A moment hierarchy for spins 5/2 on a truncated tetrahedron with capped hexagons

All 16 sites have spin s = 5/2. H = Σ J Sᵢ·Sⱼ over 42 bonds:
J = 1 on the path 1–2–…–16, 1–3, 1–5, 1–6, 1–13, 2–10, 2–12, 2–13, 3–5, 3–10, 4–8, 4–9, 4–10, 5–7, 5–8, 6–13, 6–14, 7–14, 7–15, 8–15, 9–11, 9–15, 10–12, 11–15, 11–16, 12–16, 13–16, 14–16
It has 2.8×10¹² states and 24 site symmetries. Enclose its ground-state energy E₀.

Bounds, including those in the coupled state's steps, are rounded outwards (lower ones down, upper ones up). Gaps and percentages come from the printed bounds.

Luttinger–Tisza. As a matrix, J + diag(μ) ⪰ 0 for μ = 2 on {1,2,3,4,6,7,8,9,11,12,14,16} and 2.4 on {5,10,13,15}. Then H + ½Σ μSᵢ² is a sum of squares, and E₀ ≥ −½Σ μ s(s+1) = −½(12×2×8.75 + 4×2.4×8.75) ≥ −147.00. With s² instead, unentangled states have ⟨H⟩ ≥ −105.00.

Or split H into solvable pieces and their symmetry images, and add up the minima. S(A) sums the spins on the sites A:
  0.25 S(1,2,3)² ≥ 0.25×(1/2)×(3/2) = 0.1875; likewise S(4,8,9)², S(6,7,14)² and S(11,12,16)²
  0.25 S(1,2,13)² ≥ 0.25×(1/2)×(3/2) = 0.1875 [12 images]
  0.25 S(1,5,6)² ≥ 0.25×(1/2)×(3/2) = 0.1875 [12 images]
Pairs in several pieces get their full J: 2×0.5 = 1 on 1–2, 1–5, 1–6 (and pairs equivalent by symmetry). Subtract the squares' s(s+1) terms, 21×8.75 = 183.75. So E₀ ≥ 4×0.1875 + 12×0.1875 + 12×0.1875 − 183.75 = −178.5. Luttinger–Tisza's optimum would make 0.25 S(1,5,6)² ≈ 0.09, below its minimum.

From above, couple spins of sizes a and b to c (a ⊗ b → c), step by step. In a coupled state Sᵢ acts as gᵢS(A) (projection theorem), with g = 1 at first. Joining A to B adds the energy K times the product S(A)·S(B), where K = Σ J gᵢgⱼ over the bonds between them:
  Align S(2,3) to 5: g = 1/2, inner bonds 1×6.25 = 6.25.
  Align S(4,12) to 5: g = 1/2.
  Align S(5,13) to 5: g = 1/2.
  Align S(7,9,16) to 15/2: g = 1/3.
  Align S(8,11,14) to 15/2: g = 1/3.
  S(7,9,16) with S(8,11,14), 15/2 ⊗ 15/2 → 6: product (42 − 63.75 − 63.75)/2 = −42.75, K = 6×1×(1/3)×(1/3) = 2/3, energy −28.5; g scales by 1/2 and 1/2.
  S(7,8,9,11,14,16) with S₁₅, 6 ⊗ 5/2 → 7/2: product (15.75 − 42 − 8.75)/2 = −17.5, K = 6×1×(1/6) = 1, energy −17.5; g scales by (42 − 17.5)/15.75 = 14/9 and −5/9.
  S(2,3) with S(7,8,9,11,14,15,16), 5 ⊗ 7/2 → 17/2: product (80.75 − 30 − 15.75)/2 = 17.5, K = 0, energy 0; g scales by (30 + 17.5)/80.75 = 10/17 and 7/17.
  S₁ with S(2,3,7,8,9,11,14,15,16), 5/2 ⊗ 17/2 → 6: product (42 − 8.75 − 80.75)/2 = −23.75, K = 2×1×(5/17) = 10/17, energy −475/34; g scales by (8.75 − 23.75)/42 = −5/14 and 19/14.
  S(1,2,3,7,8,9,11,14,15,16) with S(4,12), 6 ⊗ 5 → 6: product (42 − 42 − 30)/2 = −15, K = 2×1×(95/238)×(1/2) + 4×1×(133/918)×(1/2) = 4427/6426, energy < −10.333; g scales by (42 − 15)/42 = 9/14 and 5/14.
  S(1,2,3,4,7,8,9,11,12,14,15,16) with S₁₀, 6 ⊗ 5/2 → 7/2: product (15.75 − 42 − 8.75)/2 = −17.5, K = 2×1×(855/3332) + 2×1×(5/28) + 2×1×(19/204) = 5281/4998, energy < −18.490; g scales by (42 − 17.5)/15.75 = 14/9 and −5/9.
  S(1,2,3,4,7…12,14,15,16) with S₆, 7/2 ⊗ 5/2 → 6: product (42 − 15.75 − 8.75)/2 = 8.75, K = 1×(−5/14) + 2×1×(133/918) = −433/6426, energy < −0.589; g scales by (15.75 + 8.75)/42 = 7/12 and 5/12.
  S(1,2,3,4,6…12,14,15,16) with S(5,13), 6 ⊗ 5 → 1: product (2 − 42 − 30)/2 = −35, K = 2×1×(−5/24)×(1/2) + 2×1×(95/408)×(1/2) + 2×1×(35/216)×(1/2) + 2×1×(5/12)×(1/2) + 4×1×(931/11016)×(1/2) > 0.77224, energy < −27.028.
So E₀ ≤ 6.25 − 28.5 − 17.5 − 475/34 − 10.333 − 18.490 − 0.589 − 27.028 < −110.16, with S = 1.

Matrix-product states of spin 0 keeping 10, 30, 100 and 300 multiplets (80 s) certify E₀ ≤ −114.31, −118.60, −120.72 and −121.51. From below, minimize ⟨H⟩ over moments that obey ⟨O†O⟩ ≥ 0 for O in a growing span of operators, and two commutator conditions that any ground state meets. Quadratics are Sᵢ·Sⱼ, Sᵢ×Sⱼ and the symmetric traceless tensors SᵢᵃSⱼᵇ (also with i = j). Gaps are relative to the best trial energy, −121.51:
  the identity and the 16 spins, which is Luttinger–Tisza with the best μ (9 moments, <0.1 s): E₀ ≥ −147.00, gap 21%
  + quadratics on the 42 bonds (149 moments, <0.1 s): E₀ ≥ −128.81, gap 6.0%
  + quadratics on 96 pairs within distance 2 (350 moments, 0.3 s): E₀ ≥ −127.54, gap 5.0%
  + quadratics on all 120 pairs (357 moments, 0.5 s): E₀ ≥ −127.40, gap 4.8%
  + ⟨[H, Sᵢ·Sⱼ×Sₖ]⟩ = 0 (357 moments, 0.5 s): E₀ ≥ −127.28, gap 4.7%
  + ⟨[O†, [H, O]]⟩ ≥ 0 (357 moments, 2 s): E₀ ≥ −126.95, gap 4.5%
  + Sᵢ(Sⱼ·Sₖ) and Sᵢ·Sⱼ×Sₖ on connected sites (4109 moments, 45 s): E₀ ≥ −124.89, gap 2.8%
So −7.806 ≤ E₀/16 ≤ −7.594. Entanglement gains at least −105 + 121.51 = 16.51, and the enclosure's width, 3.38, is 20% of that.

The quadratics gain 19.6 in reaching −127.40. That bound falls to −131.82 (23% of the gain lost) without Sᵢ·Sⱼ, falls to −145.64 (93% of the gain lost) without Sᵢ×Sⱼ and barely changes without the tensors.

Uncertified mean ⟨Sᵢ·Sⱼ⟩ in the last relaxation (trial state in brackets), for 108 of the 120 pairs:
  distance 1: −2.69 (−2.77) on 12 pairs like 1–2, −2.73 (−2.52) on 24 pairs like 1–5, −4.51 (−4.64) on 6 pairs like 1–6
  distance 2: 2.76 (2.63) on 24 pairs like 1–4, −0.72 (−0.91) on 12 pairs like 1–8, −0.28 (−0.44) on 12 pairs like 1–10, 3.91 (4.20) on 6 pairs like 5–10
  distance 3: −0.08 (−0.07) on 12 pairs like 1–9
The pieces' gap of 47% arises as the trial state's unrounded correlations give 0.25 S(1,2,3)² ≈ 2.4 against 0.1875, 0.25 S(1,2,13)² ≈ 2.7 against 0.1875 and 0.25 S(1,5,6)² ≈ 1.7 against 0.1875.

With ⟨H⟩ at most the trial energy, quadratics and commutators certify that in any ground state ⟨Sᵢ·Sⱼ⟩, averaged over the 24 pairs like 1–5, is in [−3.73, −1.86], out of [−8.75, 6.25]. Likewise S(S+1) ≤ 41.6, so the total spin is at most 5.